# A lower bound for every wave function made of electron pairs in fixed orbitals: two C–N π bonds and one N–H σ bond of protonated hydrogen cyanide

Protonated hydrogen cyanide (CH₂N⁺, SMILES C#[NH+]). It lies along z. Bond lengths in Å: C–N 1.13; N–H4 1.02. We keep 6 electrons in 6 localized RHF/def2-SVP orbitals, and freeze the other 8. Filled in the mean field: 1 = σ(N–H4), 2 = πx(C–N), 3 = πy(C–N). Empty: 4 = σ*(N–H4), 5 = πx*(C–N), 6 = πy*(C–N). Only h_pp and the Coulomb and exchange integrals are kept, as no others matter below.

H = Σ h_pq E_pq + ½ Σ (pq|rs) (E_pq E_rs − δ_qr E_ps), where E_pq = a†_p↑ a_q↑ + a†_p↓ a_q↓. It is defined by these rounded integrals, in millihartree, with h_pq = h_qp and (pq|rs) = (qp|rs) = (rs|pq). Any others are zero.
h11 = −3887, h22 = −3377, h33 = −3377, h44 = −2557, h55 = −2778, h66 = −2778
(11|11) = 792, (11|22) = 490, (11|33) = 490, (11|44) = 678, (11|55) = 439, (11|66) = 439, (22|22) = 565, (22|33) = 519, (22|44) = 412, (22|55) = 529, (22|66) = 491, (33|33) = 565, (33|44) = 412, (33|55) = 491, (33|66) = 529, (44|44) = 687, (44|55) = 369, (44|66) = 369, (55|55) = 554, (55|66) = 510, (66|66) = 554
(12|12) = 32, (13|13) = 32, (14|14) = 157, (15|15) = 33, (16|16) = 33, (23|23) = 23, (24|24) = 15, (25|25) = 149, (26|26) = 15, (34|34) = 15, (35|35) = 15, (36|36) = 149, (45|45) = 15, (46|46) = 15, (56|56) = 22

Proved bounds are rounded outwards, the gaps between them come from the printed numbers, and a number after “at most” is rounded up. Means, estimates and other approximate numbers below are rounded one at a time, so a list of them can miss its exact total in the last digit, and one that shows as zero may just be small.

Let E be the lowest energy of 6 electrons among states in which each of these orbitals is either empty or doubly occupied (seniority zero). They include perfect pairing, the antisymmetrized geminal power and pair coupled cluster in these orbitals, so a lower bound on E limits the expectation value of H in any of those wave functions.

## Pairs as hard-core bosons

Let b_p = a_p↓ a_p↑ and N_p = b_p†b_p, which is 0 or 1. The b of different orbitals commute, and b_p b_p† = 1 − N_p. On these states
H = Σ_p (2 h_pp + (pp|pp)) N_p + Σ_{p<q} (4 (pp|qq) − 2 K_pq) N_p N_q + Σ_{p<q} K_pq (b_p†b_q + b_q†b_p),
with K_pq = (pq|pq). Count departures from the mean-field state Φ by x_i = 1 − N_i for its filled orbitals and x_a = N_a for its empty ones. Then the first two sums are
D = −13538 + 3190 x1 + 2263 x2 + 2263 x3 + 1207 x4 + 440 x5 + 440 x6 + 1896 x1x2 + 1896 x1x3 − 2398 x1x4 − 1690 x1x5 − 1690 x1x6 + 2030 x2x3 − 1618 x2x4 − 1818 x2x5 − 1934 x2x6 − 1618 x3x4 − 1934 x3x5 − 1818 x3x6 + 1446 x4x5 + 1446 x4x6 + 1996 x5x6

## A trial state

Moving a pair from i to a raises D by some Δ. If that were the only excitation, it would have the amplitude −t, with t = K/(Δ/2 + √(Δ²/4 + K²)), and would lower the energy by K t. These are the main ones.

| i → a | K | Δ | t | K t |
| --- | --- | --- | --- | --- |
| 1 → 4 | 157 | 1999 | 0.0781 | 12.3 |
| 1 → 5 | 33 | 1940 | 0.017 | 0.6 |
| 1 → 6 | 33 | 1940 | 0.017 | 0.6 |
| 2 → 4 | 15 | 1852 | 0.008 | 0.1 |
| 2 → 5 | 149 | 885 | 0.164 | 24.4 |
| 2 → 6 | 15 | 769 | 0.019 | 0.3 |
| 3 → 4 | 15 | 1852 | 0.008 | 0.1 |
| 3 → 5 | 15 | 769 | 0.019 | 0.3 |
| 3 → 6 | 149 | 885 | 0.164 | 24.4 |

Tuning the amplitudes numerically for the lowest energy gives
ψ = exp(−0.08 b4†b1 − 0.01 b5†b1 − 0.01 b6†b1 − 0.01 b4†b2 − 0.16 b5†b2 − 0.01 b6†b2 − 0.01 b4†b3 − 0.01 b5†b3 − 0.16 b6†b3) Φ.
Summing exactly over its 20 configurations gives ⟨x⟩ ≈ (0.007, 0.025, 0.025, 0.007, 0.025, 0.025). D has the mean −13480.1 and the hops −119.6, both rounded up, so E ≤ −13599.7.

## A nearly linear bound on D

The squares will need a positive multiple of each x, so first get rid of most of D's products. They are large, but they are nearly those of the square of the total charge. With y_i = −x_i and y_a = x_a, the sum Σ y is zero, so we may subtract (Σ λ_p y_p)(Σ y). That takes λ_p + λ_q from the coefficient of each y_p y_q, and λ_p from that of x_p, as x² = x. If every y_p y_q had the same coefficient, taking each λ to be half of it would remove them all. In general we tune the λ numerically for the best final bound, together with the bounds on the products that remain. That tuning allows the square of any combination of the b, or of the b†, and not only the simpler squares in the next section. Tuning the λ, with general squares and nothing rounded, reaches a lower bound of about −13601.4 (computed, not proved). With
λ = (881, 1015, 1015, 603, 919, 919),
D = −13538 + 2309 x1 + 1248 x2 + 1248 x3 + 604 x4 − 479 x5 − 479 x6 − 914 x1x4 + 110 x1x5 + 110 x1x6 + 116 x2x5 + 116 x3x6 − 76 x4x5 − 76 x4x6 + 158 x5x6
Keep each positive product k_ia x_i x_a whose filled and empty orbitals are joined by a hop, and drop the other positive products. Bound each negative one by its own x, using x_p (1 − x_q) ≥ 0:
−914 x1x4 ≥ −914 x4, −76 x4x5 ≥ −76 x4, −76 x4x6 ≥ −76 x4
That leaves
D ≥ −13538 + 2309 x1 + 1248 x2 + 1248 x3 − 462 x4 − 479 x5 − 479 x6 + 110 x1x5 + 110 x1x6 + 116 x2x5 + 116 x3x6

## Squares that vanish to first order

To first order in its amplitudes, a state like ψ is annihilated by B_i = b_i† + Σ_a t_ia b_a† and by B_a = b_a + Σ_i t_ia b_i. Subtract Σ z_p B_p†B_p from H. Subtract the square of b_i†b_a + t_ia too, with the weight k_ia, which uses up a kept product and costs k_ia t_ia². That removes the hop between i and a exactly if t_ia = K_ia/(z_i + z_a + k_ia). The squares of the B also contain z_p x_p + r_p (1 − x_p), where r_p = Σ_q z_q t_pq², which we round up, and the r are what lowers the bound. A hop c between two filled or two empty orbitals becomes a square when |c| (x_p + x_q) is added, so that is taken from the x too. The z should be as large as all this allows. Subtracting μ Σ y trades the filled orbitals' coefficients against the empty ones'. The numerically tuned value μ = −853 leaves room for
z = (1398, 356, 356, 379, 355, 355)
B1 = b1† + (157/1777) b4† + (33/1863) b5† + (33/1863) b6†
B2 = b2† + (15/735) b4† + (149/827) b5† + (15/711) b6†
B3 = b3† + (15/735) b4† + (15/711) b5† + (149/827) b6†
B4 = b4 + (157/1777) b1 + (15/735) b2 + (15/735) b3
B5 = b5 + (33/1863) b1 + (149/827) b2 + (15/711) b3
B6 = b6 + (33/1863) b1 + (15/711) b2 + (149/827) b3

The squares' cross terms also change the hops between two filled or two empty orbitals, to c = K_pq − Σ_s z_s t_ps t_qs. The table below adds up their unrounded sizes for each orbital, and rounds up. The c are about
30.1 for 1–2, 30.1 for 1–3, 20.1 for 2–3, 11.3 for 4–5, 11.3 for 4–6, 18.9 for 5–6

| orbital | coefficient of x, with μ | z | r | sizes of its leftover hops | what is left |
| --- | --- | --- | --- | --- | --- |
| 1 | 1456 | 1398 | 3.19 | 60.2 | 0.99 |
| 2 | 395 | 356 | 11.84 | 50.2 | 0.64 |
| 3 | 395 | 356 | 11.84 | 50.2 | 0.64 |
| 4 | 391 | 379 | 11.21 | 22.7 | 0.51 |
| 5 | 374 | 355 | 12.16 | 30.3 | 0.86 |
| 6 | 374 | 355 | 12.16 | 30.3 | 0.86 |

No leftover is negative. The terms k t² add up to at most 7.6. Hence E ≥ −13538 − 3.19 − 11.84 − 11.84 − 11.21 − 12.16 − 12.16 − 7.6 = −13608.

The lower bound is at most 8.3 below the upper bound. Evaluating each nonnegative part in ψ shows where that slack lies.

| part | slack |
| --- | --- |
| the squares for the filled orbitals | 0.8 |
| the squares for the empty orbitals | 0.6 |
| the squares for the leftover hops | 5.2 |
| the squares of the b_i†b_a + t | 0.3 |
| the products that were dropped or bounded | 1.2 |
| the leftover terms in x, and rounding | 0.1 |
| rounding of the total and of the rows above | 0.1 |

## Putting the other hops to work

A hop K between two filled or two empty orbitals was paid for by the plain square of b_p + b_q or its adjoint, which doesn't vanish on ψ. Use the square of B_p + B_q instead. It pays for part of the main hops as well, and should win back up to about K Σ_s (t_ps + t_qs)².

| hop | K | estimated gain |
| --- | --- | --- |
| 1–2 | 32 | 1.7 |
| 1–3 | 32 | 1.7 |
| 2–3 | 23 | 1.9 |
| 4–5 | 15 | 0.8 |
| 4–6 | 15 | 0.8 |
| 5–6 | 22 | 1.8 |

Do this for 1–2, 1–3, 2–3, 4–5, 4–6 and 5–6. So subtract Σ Z_pq B_p†B_q, where the matrix Z has z on its diagonal and these K off it, and is positive definite. The amplitudes must now solve Σ_j Z_ij t_ja + Σ_b t_ib Z_ba + k_ia t_ia = K_ia, and r_p = Σ t_pq Z_qs t_sp. With μ = −863, take
z = (1445, 392, 392, 405, 389, 389)
B1 = b1† + 0.0842 b4† + 0.0133 b5† + 0.0133 b6†
B2 = b2† + 0.0118 b4† + 0.165 b5† + 0.0089 b6†
B3 = b3† + 0.0118 b4† + 0.0089 b5† + 0.165 b6†
B4 = b4 + 0.0842 b1 + 0.0118 b2 + 0.0118 b3
B5 = b5 + 0.0133 b1 + 0.165 b2 + 0.0089 b3
B6 = b6 + 0.0133 b1 + 0.0089 b2 + 0.165 b3

The squares' cross terms also change the hops between two filled or two empty orbitals, to c = K_pq − Z_pq − Σ t_ps Z_su t_uq. The table below adds up their unrounded sizes for each orbital, and rounds up. The c are about
−1.6 for 1–2, −1.6 for 1–3, −1.9 for 2–3, −2.9 for 4–5, −2.9 for 4–6, −2.2 for 5–6

| orbital | coefficient of x, with μ | z | r | sizes of its leftover hops | what is left |
| --- | --- | --- | --- | --- | --- |
| 1 | 1446 | 1445 | 3.09 | 3.2 | 0.89 |
| 2 | 385 | 392 | 10.81 | 3.5 | 0.31 |
| 3 | 385 | 392 | 10.81 | 3.5 | 0.31 |
| 4 | 401 | 405 | 10.49 | 5.9 | 0.59 |
| 5 | 384 | 389 | 11.18 | 5.2 | 0.98 |
| 6 | 384 | 389 | 11.18 | 5.2 | 0.98 |

No leftover is negative. Rounding the amplitudes leaves hops between filled and empty orbitals whose sizes add up to at most 0.23. The terms k t² add up to at most 6.36. Hence E ≥ −13538 − 3.09 − 10.81 − 10.81 − 10.49 − 11.18 − 11.18 − 0.23 − 6.36 = −13602.15.

The lower bound is at most 2.5 below the upper bound. Evaluating each nonnegative part in ψ shows where that slack lies.

| part | slack |
| --- | --- |
| the squares for the filled orbitals | 0.1 |
| the squares for the empty orbitals | 0.1 |
| the squares for the leftover hops | 0.4 |
| the squares of the b_i†b_a + t | 0.2 |
| the products that were dropped or bounded | 1.2 |
| the leftover terms in x, and rounding | 0.3 |
| rounding of the total and of the rows above | 0.2 |

## Testing a natural-orbital functional

Piris's functional PNOF7 prescribes the means of x_p x_q and b_p†b_q directly, without a wave function. Pair the orbitals as 1–4, 2–5 and 3–6, and let φ_p = √(⟨x_p⟩(1 − ⟨x_p⟩)). The two orbitals of a pair are excited together, with ⟨b_i†b_a⟩ = −φ_i. Orbitals of different pairs are excited independently, and yet have ⟨b_p†b_q⟩ = −φ_p φ_q. With ⟨x⟩ = 0.009, 0.033 and 0.033 for the pairs, which is near its minimum, and 0 for any other orbital, its energy is about −13608.7. That is below the bound, so no paired state has these means, and some part of the proof must be negative for them.

| part | value for PNOF7 |
| --- | --- |
| the squares for the filled orbitals | −6.0 |
| the squares for the empty orbitals | −3.9 |
| the squares for the leftover hops | 1.2 |
| the squares of the b_i†b_a + t | 0.3 |
| the products that were dropped or bounded | 1.5 |
| the leftover terms in x, and rounding | 0.4 |
| rounding of the total and of the rows above | −0.1 |

## Result

So, rounding outwards, −13602.2 ≤ E ≤ −13599.7 is proved for this Hamiltonian. The window is 2.5 millihartree wide, against the 61.7 by which the upper bound lies below the mean-field determinant. Diagonalizing in floating point gives E ≈ −13599.9, which isn't part of the proof.

# The same method for two C–N π bonds and one N–H σ bond of protonated hydrogen cyanide with its N–H4 bond stretched to 1.50 Å

Protonated hydrogen cyanide (CH₂N⁺, SMILES C#[NH+]), with its N–H4 bond stretched from 1.02 to 1.50 Å. It lies along z. Bond lengths in Å: C–N 1.13. We keep 6 electrons in 6 localized RHF/def2-SVP orbitals, and freeze the other 8. Filled in the mean field: 1 = σ(N–H4), 2 = πx(C–N), 3 = πy(C–N). Empty: 4 = σ*(N–H4), 5 = πx*(C–N), 6 = πy*(C–N). Only h_pp and the Coulomb and exchange integrals are kept, as no others matter below.

H = Σ h_pq E_pq + ½ Σ (pq|rs) (E_pq E_rs − δ_qr E_ps), where E_pq = a†_p↑ a_q↑ + a†_p↓ a_q↓. It is defined by these rounded integrals, in millihartree, with h_pq = h_qp and (pq|rs) = (qp|rs) = (rs|pq). Any others are zero.
h11 = −3497, h22 = −3267, h33 = −3267, h44 = −2399, h55 = −2714, h66 = −2714
(11|11) = 689, (11|22) = 464, (11|33) = 464, (11|44) = 542, (11|55) = 428, (11|66) = 428, (22|22) = 560, (22|33) = 514, (22|44) = 334, (22|55) = 530, (22|66) = 493, (33|33) = 560, (33|44) = 334, (33|55) = 493, (33|66) = 530, (44|44) = 632, (44|55) = 308, (44|66) = 308, (55|55) = 554, (55|66) = 510, (66|66) = 554
(12|12) = 34, (13|13) = 34, (14|14) = 139, (15|15) = 37, (16|16) = 37, (23|23) = 23, (24|24) = 10, (25|25) = 151, (26|26) = 15, (34|34) = 10, (35|35) = 15, (36|36) = 151, (45|45) = 11, (46|46) = 11, (56|56) = 22

Let E be the lowest energy of 6 electrons among states in which each of these orbitals is either empty or doubly occupied (seniority zero).

## Pairs as hard-core bosons

On these states
H = Σ_p (2 h_pp + (pp|pp)) N_p + Σ_{p<q} (4 (pp|qq) − 2 K_pq) N_p N_q + Σ_{p<q} K_pq (b_p†b_q + b_q†b_p),
with K_pq = (pq|pq). Count departures from the mean-field state Φ by x_i = 1 − N_i for its filled orbitals and x_a = N_a for its empty ones. Then the first two sums are
D = −12667 + 2729 x1 + 2176 x2 + 2176 x3 + 356 x4 + 524 x5 + 524 x6 + 1788 x1x2 + 1788 x1x3 − 1890 x1x4 − 1638 x1x5 − 1638 x1x6 + 2010 x2x3 − 1316 x2x4 − 1818 x2x5 − 1942 x2x6 − 1316 x3x4 − 1942 x3x5 − 1818 x3x6 + 1210 x4x5 + 1210 x4x6 + 1996 x5x6

## A trial state

| i → a | K | Δ | t | K t |
| --- | --- | --- | --- | --- |
| 1 → 4 | 139 | 1195 | 0.115 | 16.0 |
| 1 → 5 | 37 | 1615 | 0.0229 | 0.8 |
| 1 → 6 | 37 | 1615 | 0.0229 | 0.8 |
| 2 → 4 | 10 | 1216 | 0.008 | 0.1 |
| 2 → 5 | 151 | 882 | 0.166 | 25.1 |
| 2 → 6 | 15 | 758 | 0.020 | 0.3 |
| 3 → 4 | 10 | 1216 | 0.008 | 0.1 |
| 3 → 5 | 15 | 758 | 0.020 | 0.3 |
| 3 → 6 | 151 | 882 | 0.166 | 25.1 |

Tuning the amplitudes numerically for the lowest energy gives
ψ = exp(−0.11 b4†b1 − 0.02 b5†b1 − 0.02 b6†b1 − 0.16 b5†b2 − 0.01 b6†b2 − 0.01 b5†b3 − 0.16 b6†b3) Φ.
Summing exactly over its 16 configurations gives ⟨x⟩ ≈ (0.013, 0.025, 0.025, 0.012, 0.025, 0.025). D has the mean −12607.2 and the hops −127.0, both rounded up, so E ≤ −12734.2.

## A nearly linear bound on D

With y_i = −x_i and y_a = x_a, the sum Σ y is zero, so we may subtract (Σ λ_p y_p)(Σ y). Tuning the λ, with general squares and nothing rounded, reaches a lower bound of about −12735.9 (computed, not proved). With
λ = (773, 1015, 1015, 301, 927, 927),
D = −12667 + 1956 x1 + 1161 x2 + 1161 x3 + 55 x4 − 403 x5 − 403 x6 − 816 x1x4 + 62 x1x5 + 62 x1x6 − 20 x2x3 + 124 x2x5 + 124 x3x6 − 18 x4x5 − 18 x4x6 + 142 x5x6
Keep each positive product k_ia x_i x_a whose filled and empty orbitals are joined by a hop, and drop the other positive products. Bound each negative one by its own x, using x_p (1 − x_q) ≥ 0:
−816 x1x4 ≥ −816 x4, −20 x2x3 ≥ −10 x2 − 10 x3, −18 x4x5 ≥ −18 x4, −18 x4x6 ≥ −18 x4
That leaves
D ≥ −12667 + 1956 x1 + 1151 x2 + 1151 x3 − 797 x4 − 403 x5 − 403 x6 + 62 x1x5 + 62 x1x6 + 124 x2x5 + 124 x3x6

## Squares that vanish to first order

Subtract Σ z_p B_p†B_p from H. Subtract the square of b_i†b_a + t_ia too, with the weight k_ia, which uses up a kept product and costs k_ia t_ia². That removes the hop between i and a exactly if t_ia = K_ia/(z_i + z_a + k_ia). The numerically tuned value μ = −958 leaves room for
z = (939, 161, 161, 161, 533, 533)
B1 = b1† + (139/1100) b4† + (37/1534) b5† + (37/1534) b6†
B2 = b2† + (10/322) b4† + (151/818) b5† + (15/694) b6†
B3 = b3† + (10/322) b4† + (15/694) b5† + (151/818) b6†
B4 = b4 + (139/1100) b1 + (10/322) b2 + (10/322) b3
B5 = b5 + (37/1534) b1 + (151/818) b2 + (15/694) b3
B6 = b6 + (37/1534) b1 + (15/694) b2 + (151/818) b3

The squares' cross terms also change the hops between two filled or two empty orbitals, to c = K_pq − Σ_s z_s t_ps t_qs. The table below adds up their unrounded sizes for each orbital, and rounds up. The c are about
30.7 for 1–2, 30.7 for 1–3, 18.6 for 2–3, 7.1 for 4–5, 7.1 for 4–6, 20.2 for 5–6

| orbital | coefficient of x, with μ | z | r | sizes of its leftover hops | what is left |
| --- | --- | --- | --- | --- | --- |
| 1 | 998 | 939 | 3.2 | 61.5 | 0.7 |
| 2 | 193 | 161 | 18.57 | 49.4 | 1.17 |
| 3 | 193 | 161 | 18.57 | 49.4 | 1.17 |
| 4 | 161 | 161 | 15.31 | 14.3 | 1.01 |
| 5 | 555 | 533 | 6.11 | 27.3 | 0.81 |
| 6 | 555 | 533 | 6.11 | 27.3 | 0.81 |

No leftover is negative. The terms k t² add up to at most 8.53. Hence E ≥ −12667 − 3.2 − 18.57 − 18.57 − 15.31 − 6.11 − 6.11 − 8.53 = −12743.4.

The lower bound is at most 9.2 below the upper bound.

| part | slack |
| --- | --- |
| the squares for the filled orbitals | 0.9 |
| the squares for the empty orbitals | 1.2 |
| the squares for the leftover hops | 5.5 |
| the squares of the b_i†b_a + t | 0.4 |
| the products that were dropped or bounded | 1.0 |
| the leftover terms in x, and rounding | 0.2 |

## Putting the other hops to work

A hop K between two filled or two empty orbitals was paid for by the plain square of b_p + b_q or its adjoint, which doesn't vanish on ψ. Use the square of B_p + B_q instead.

| hop | K | estimated gain |
| --- | --- | --- |
| 1–2 | 34 | 2.4 |
| 1–3 | 34 | 2.4 |
| 2–3 | 23 | 2.0 |
| 4–5 | 11 | 0.8 |
| 4–6 | 11 | 0.8 |
| 5–6 | 22 | 1.9 |

Do this for 1–2, 1–3, 2–3, 4–5, 4–6 and 5–6. So subtract Σ Z_pq B_p†B_q, where the matrix Z has z on its diagonal and these K off it, and is positive definite. The amplitudes must now solve Σ_j Z_ij t_ja + Σ_b t_ib Z_ba + k_ia t_ia = K_ia, and r_p = Σ t_pq Z_qs t_sp. With μ = −975, take
z = (979, 187, 187, 185, 572, 572)
B1 = b1† + 0.1185 b4† + 0.0181 b5† + 0.0181 b6†
B2 = b2† + 0.0101 b4† + 0.1697 b5† + 0.0087 b6†
B3 = b3† + 0.0101 b4† + 0.0087 b5† + 0.1697 b6†
B4 = b4 + 0.1185 b1 + 0.0101 b2 + 0.0101 b3
B5 = b5 + 0.0181 b1 + 0.1697 b2 + 0.0087 b3
B6 = b6 + 0.0181 b1 + 0.0087 b2 + 0.1697 b3

The squares' cross terms also change the hops between two filled or two empty orbitals, to c = K_pq − Z_pq − Σ t_ps Z_su t_uq. The table below adds up their unrounded sizes for each orbital, and rounds up. The c are about
−2.4 for 1–2, −2.4 for 1–3, −2.4 for 2–3, −3.2 for 4–5, −3.2 for 4–6, −1.8 for 5–6

| orbital | coefficient of x, with μ | z | r | sizes of its leftover hops | what is left |
| --- | --- | --- | --- | --- | --- |
| 1 | 981 | 979 | 3.09 | 4.8 | 0.29 |
| 2 | 176 | 187 | 16.64 | 4.8 | 0.84 |
| 3 | 176 | 187 | 16.64 | 4.8 | 0.84 |
| 4 | 178 | 185 | 13.96 | 6.5 | 0.46 |
| 5 | 572 | 572 | 6.01 | 5 | 1.01 |
| 6 | 572 | 572 | 6.01 | 5 | 1.01 |

No leftover is negative. Rounding the amplitudes leaves hops between filled and empty orbitals whose sizes add up to at most 0.28. The terms k t² add up to at most 7.19. Hence E ≥ −12667 − 3.09 − 16.64 − 16.64 − 13.96 − 6.01 − 6.01 − 0.28 − 7.19 = −12736.82.

The lower bound is at most 2.7 below the upper bound.

| part | slack |
| --- | --- |
| the squares for the filled orbitals | 0.2 |
| the squares for the empty orbitals | 0.2 |
| the squares for the leftover hops | 0.5 |
| the squares of the b_i†b_a + t | 0.2 |
| the products that were dropped or bounded | 1.0 |
| the leftover terms in x, and rounding | 0.4 |
| rounding of the total and of the rows above | 0.2 |

## Testing a natural-orbital functional

Piris's functional PNOF7 prescribes the means of x_p x_q and b_p†b_q directly, without a wave function. Pair the orbitals as 1–4, 2–5 and 3–6, and let φ_p = √(⟨x_p⟩(1 − ⟨x_p⟩)). With ⟨x⟩ = 0.02, 0.036 and 0.036 for the pairs, which is near its minimum, and 0 for any other orbital, its energy is about −12745.6. That is below the bound, so no paired state has these means, and some part of the proof must be negative for them.

| part | value for PNOF7 |
| --- | --- |
| the squares for the filled orbitals | −8.2 |
| the squares for the empty orbitals | −4.8 |
| the squares for the leftover hops | 1.8 |
| the squares of the b_i†b_a + t | 0.4 |
| the products that were dropped or bounded | 1.6 |
| the leftover terms in x, and rounding | 0.4 |

## Result

So, rounding outwards, −12736.9 ≤ E ≤ −12734.2 is proved for this Hamiltonian. The window is 2.7 millihartree wide, against the 67.2 by which the upper bound lies below the mean-field determinant. Diagonalizing in floating point gives E ≈ −12734.3, which isn't part of the proof.

# The same method for 6 electrons in 6 orbitals of protonated hydrogen cyanide with its N–H4 bond stretched to 2.10 Å

Protonated hydrogen cyanide (CH₂N⁺, SMILES C#[NH+]), with its N–H4 bond stretched from 1.02 to 2.10 Å. It lies along z. Bond lengths in Å: C–N 1.13. We keep 6 electrons in 6 localized RHF/def2-SVP orbitals, and freeze the other 8. Filled in the mean field: 1 = sp(N), 2 = πx(C–N), 3 = πy(C–N). Empty: 4 = s(H4), 5 = πx*(C–N), 6 = πy*(C–N). Only h_pp and the Coulomb and exchange integrals are kept, as no others matter below.

H = Σ h_pq E_pq + ½ Σ (pq|rs) (E_pq E_rs − δ_qr E_ps), where E_pq = a†_p↑ a_q↑ + a†_p↓ a_q↓. It is defined by these rounded integrals, in millihartree, with h_pq = h_qp and (pq|rs) = (qp|rs) = (rs|pq). Any others are zero.
h11 = −3351, h22 = −3180, h33 = −3180, h44 = −2007, h55 = −2679, h66 = −2679
(11|11) = 670, (11|22) = 465, (11|33) = 465, (11|44) = 388, (11|55) = 443, (11|66) = 443, (22|22) = 551, (22|33) = 506, (22|44) = 248, (22|55) = 531, (22|66) = 493, (33|33) = 551, (33|44) = 248, (33|55) = 493, (33|66) = 531, (44|44) = 621, (44|55) = 236, (44|66) = 236, (55|55) = 555, (55|66) = 511, (66|66) = 555
(12|12) = 37, (13|13) = 37, (14|14) = 90, (15|15) = 43, (16|16) = 43, (23|23) = 23, (24|24) = 5, (25|25) = 152, (26|26) = 15, (34|34) = 5, (35|35) = 15, (36|36) = 152, (45|45) = 6, (46|46) = 6, (56|56) = 22

Let E be the lowest energy of 6 electrons among states in which each of these orbitals is either empty or doubly occupied (seniority zero).

## Pairs as hard-core bosons

On these states
H = Σ_p (2 h_pp + (pp|pp)) N_p + Σ_{p<q} (4 (pp|qq) − 2 K_pq) N_p N_q + Σ_{p<q} K_pq (b_p†b_q + b_q†b_p),
with K_pq = (pq|pq). Count departures from the mean-field state Φ by x_i = 1 − N_i for its filled orbitals and x_a = N_a for its empty ones. Then the first two sums are
D = −12100 + 2460 x1 + 2045 x2 + 2045 x3 − 57 x4 + 645 x5 + 645 x6 + 1786 x1x2 + 1786 x1x3 − 1372 x1x4 − 1686 x1x5 − 1686 x1x6 + 1978 x2x3 − 982 x2x4 − 1820 x2x5 − 1942 x2x6 − 982 x3x4 − 1942 x3x5 − 1820 x3x6 + 932 x4x5 + 932 x4x6 + 2000 x5x6

## A trial state

| i → a | K | Δ | t | K t |
| --- | --- | --- | --- | --- |
| 1 → 4 | 90 | 1031 | 0.087 | 7.8 |
| 1 → 5 | 43 | 1419 | 0.030 | 1.3 |
| 1 → 6 | 43 | 1419 | 0.030 | 1.3 |
| 2 → 4 | 5 | 1006 | 0.005 | 0.0 |
| 2 → 5 | 152 | 870 | 0.170 | 25.8 |
| 2 → 6 | 15 | 748 | 0.020 | 0.3 |
| 3 → 4 | 5 | 1006 | 0.005 | 0.0 |
| 3 → 5 | 15 | 748 | 0.020 | 0.3 |
| 3 → 6 | 152 | 870 | 0.170 | 25.8 |

Tuning the amplitudes numerically for the lowest energy gives
ψ = exp(−0.09 b4†b1 − 0.02 b5†b1 − 0.02 b6†b1 − 0.17 b5†b2 − 0.01 b6†b2 − 0.01 b5†b3 − 0.17 b6†b3) Φ.
Summing exactly over its 16 configurations gives ⟨x⟩ ≈ (0.009, 0.028, 0.028, 0.008, 0.029, 0.029). D has the mean −12041.5 and the hops −119.5, both rounded up, so E ≤ −12161.0.

## A nearly linear bound on D

With y_i = −x_i and y_a = x_a, the sum Σ y is zero, so we may subtract (Σ λ_p y_p)(Σ y). Tuning the λ, with general squares and nothing rounded, reaches a lower bound of about −12161.8 (computed, not proved). With
λ = (797, 989, 989, −7, 953, 953),
D = −12100 + 1663 x1 + 1056 x2 + 1056 x3 − 50 x4 − 308 x5 − 308 x6 − 582 x1x4 + 64 x1x5 + 64 x1x6 + 122 x2x5 + 122 x3x6 − 14 x4x5 − 14 x4x6 + 94 x5x6
Keep each positive product k_ia x_i x_a whose filled and empty orbitals are joined by a hop, and drop the other positive products. Bound each negative one by its own x, using x_p (1 − x_q) ≥ 0:
−582 x1x4 ≥ −582 x4, −14 x4x5 ≥ −14 x4, −14 x4x6 ≥ −14 x4
That leaves
D ≥ −12100 + 1663 x1 + 1056 x2 + 1056 x3 − 660 x4 − 308 x5 − 308 x6 + 64 x1x5 + 64 x1x6 + 122 x2x5 + 122 x3x6

## Squares that vanish to first order

Subtract Σ z_p B_p†B_p from H. Subtract the square of b_i†b_a + t_ia too, with the weight k_ia, which uses up a kept product and costs k_ia t_ia². That removes the hop between i and a exactly if t_ia = K_ia/(z_i + z_a + k_ia). The numerically tuned value μ = −841 leaves room for
z = (757, 180, 180, 181, 516, 516)
B1 = b1† + (90/938) b4† + (43/1337) b5† + (43/1337) b6†
B2 = b2† + (5/361) b4† + (152/818) b5† + (15/696) b6†
B3 = b3† + (5/361) b4† + (15/696) b5† + (152/818) b6†
B4 = b4 + (90/938) b1 + (5/361) b2 + (5/361) b3
B5 = b5 + (43/1337) b1 + (152/818) b2 + (15/696) b3
B6 = b6 + (43/1337) b1 + (15/696) b2 + (152/818) b3

The squares' cross terms also change the hops between two filled or two empty orbitals, to c = K_pq − Σ_s z_s t_ps t_qs. The table below adds up their unrounded sizes for each orbital, and rounds up. The c are about
33.3 for 1–2, 33.3 for 1–3, 18.8 for 2–3, 3.1 for 4–5, 3.1 for 4–6, 19.8 for 5–6

| orbital | coefficient of x, with μ | z | r | sizes of its leftover hops | what is left |
| --- | --- | --- | --- | --- | --- |
| 1 | 822 | 757 | 2.74 | 66.7 | 1.04 |
| 2 | 215 | 180 | 18.1 | 52.2 | 0.9 |
| 3 | 215 | 180 | 18.1 | 52.2 | 0.9 |
| 4 | 181 | 181 | 7.04 | 6.3 | 0.74 |
| 5 | 533 | 516 | 7.09 | 23 | 1.09 |
| 6 | 533 | 516 | 7.09 | 23 | 1.09 |

No leftover is negative. The terms k t² add up to at most 8.56. Hence E ≥ −12100 − 2.74 − 18.1 − 18.1 − 7.04 − 7.09 − 7.09 − 8.56 = −12168.72.

The lower bound is at most 7.8 below the upper bound.

| part | slack |
| --- | --- |
| the squares for the filled orbitals | 0.5 |
| the squares for the empty orbitals | 0.7 |
| the squares for the leftover hops | 5.6 |
| the squares of the b_i†b_a + t | 0.4 |
| the products that were dropped or bounded | 0.3 |
| the leftover terms in x, and rounding | 0.2 |
| rounding of the total and of the rows above | 0.1 |

## Putting the other hops to work

A hop K between two filled or two empty orbitals was paid for by the plain square of b_p + b_q or its adjoint, which doesn't vanish on ψ. Use the square of B_p + B_q instead.

| hop | K | estimated gain |
| --- | --- | --- |
| 1–2 | 37 | 2.3 |
| 1–3 | 37 | 2.3 |
| 2–3 | 23 | 2.0 |
| 4–5 | 6 | 0.3 |
| 4–6 | 6 | 0.3 |
| 5–6 | 22 | 2.0 |

Do this for 1–2, 1–3, 2–3, 4–5, 4–6 and 5–6. So subtract Σ Z_pq B_p†B_q, where the matrix Z has z on its diagonal and these K off it, and is positive definite. The amplitudes must now solve Σ_j Z_ij t_ja + Σ_b t_ib Z_ba + k_ia t_ia = K_ia, and r_p = Σ t_pq Z_qs t_sp. With μ = −863, take
z = (796, 204, 204, 204, 557, 557)
B1 = b1† + 0.0896 b4† + 0.0249 b5† + 0.0249 b6†
B2 = b2† + 0.0014 b4† + 0.1707 b5† + 0.0084 b6†
B3 = b3† + 0.0014 b4† + 0.0084 b5† + 0.1707 b6†
B4 = b4 + 0.0896 b1 + 0.0014 b2 + 0.0014 b3
B5 = b5 + 0.0249 b1 + 0.1707 b2 + 0.0084 b3
B6 = b6 + 0.0249 b1 + 0.0084 b2 + 0.1707 b3

The squares' cross terms also change the hops between two filled or two empty orbitals, to c = K_pq − Z_pq − Σ t_ps Z_su t_uq. The table below adds up their unrounded sizes for each orbital, and rounds up. The c are about
−2.7 for 1–2, −2.7 for 1–3, −2.2 for 2–3, −2.4 for 4–5, −2.4 for 4–6, −2.1 for 5–6

| orbital | coefficient of x, with μ | z | r | sizes of its leftover hops | what is left |
| --- | --- | --- | --- | --- | --- |
| 1 | 800 | 796 | 2.41 | 5.5 | 0.91 |
| 2 | 193 | 204 | 16.34 | 5 | 0.34 |
| 3 | 193 | 204 | 16.34 | 5 | 0.34 |
| 4 | 203 | 204 | 6.41 | 4.9 | 0.51 |
| 5 | 555 | 557 | 6.85 | 4.6 | 0.25 |
| 6 | 555 | 557 | 6.85 | 4.6 | 0.25 |

No leftover is negative. Rounding the amplitudes leaves hops between filled and empty orbitals whose sizes add up to at most 0.11. The terms k t² add up to at most 7.19. Hence E ≥ −12100 − 2.41 − 16.34 − 16.34 − 6.41 − 6.85 − 6.85 − 0.11 − 7.19 = −12162.5.

The lower bound is at most 1.5 below the upper bound.

| part | slack |
| --- | --- |
| the squares for the filled orbitals | 0.1 |
| the squares for the empty orbitals | 0.1 |
| the squares for the leftover hops | 0.5 |
| the squares of the b_i†b_a + t | 0.2 |
| the products that were dropped or bounded | 0.3 |
| the leftover terms in x, and rounding | 0.2 |
| rounding of the total and of the rows above | 0.1 |

## Testing a natural-orbital functional

Piris's functional PNOF7 prescribes the means of x_p x_q and b_p†b_q directly, without a wave function. Pair the orbitals as 1–4, 2–5 and 3–6, and let φ_p = √(⟨x_p⟩(1 − ⟨x_p⟩)). With ⟨x⟩ = 0.014, 0.036 and 0.036 for the pairs, which is near its minimum, and 0 for any other orbital, its energy is about −12170.3. That is below the bound, so no paired state has these means, and some part of the proof must be negative for them.

| part | value for PNOF7 |
| --- | --- |
| the squares for the filled orbitals | −6.9 |
| the squares for the empty orbitals | −3.6 |
| the squares for the leftover hops | 1.6 |
| the squares of the b_i†b_a + t | 0.4 |
| the products that were dropped or bounded | 0.5 |
| the leftover terms in x, and rounding | 0.2 |

## Result

So −12162.5 ≤ E ≤ −12161.0 is proved for this Hamiltonian. The window is 1.5 millihartree wide, against the 61 by which the upper bound lies below the mean-field determinant. Diagonalizing in floating point gives E ≈ −12161.1, which isn't part of the proof.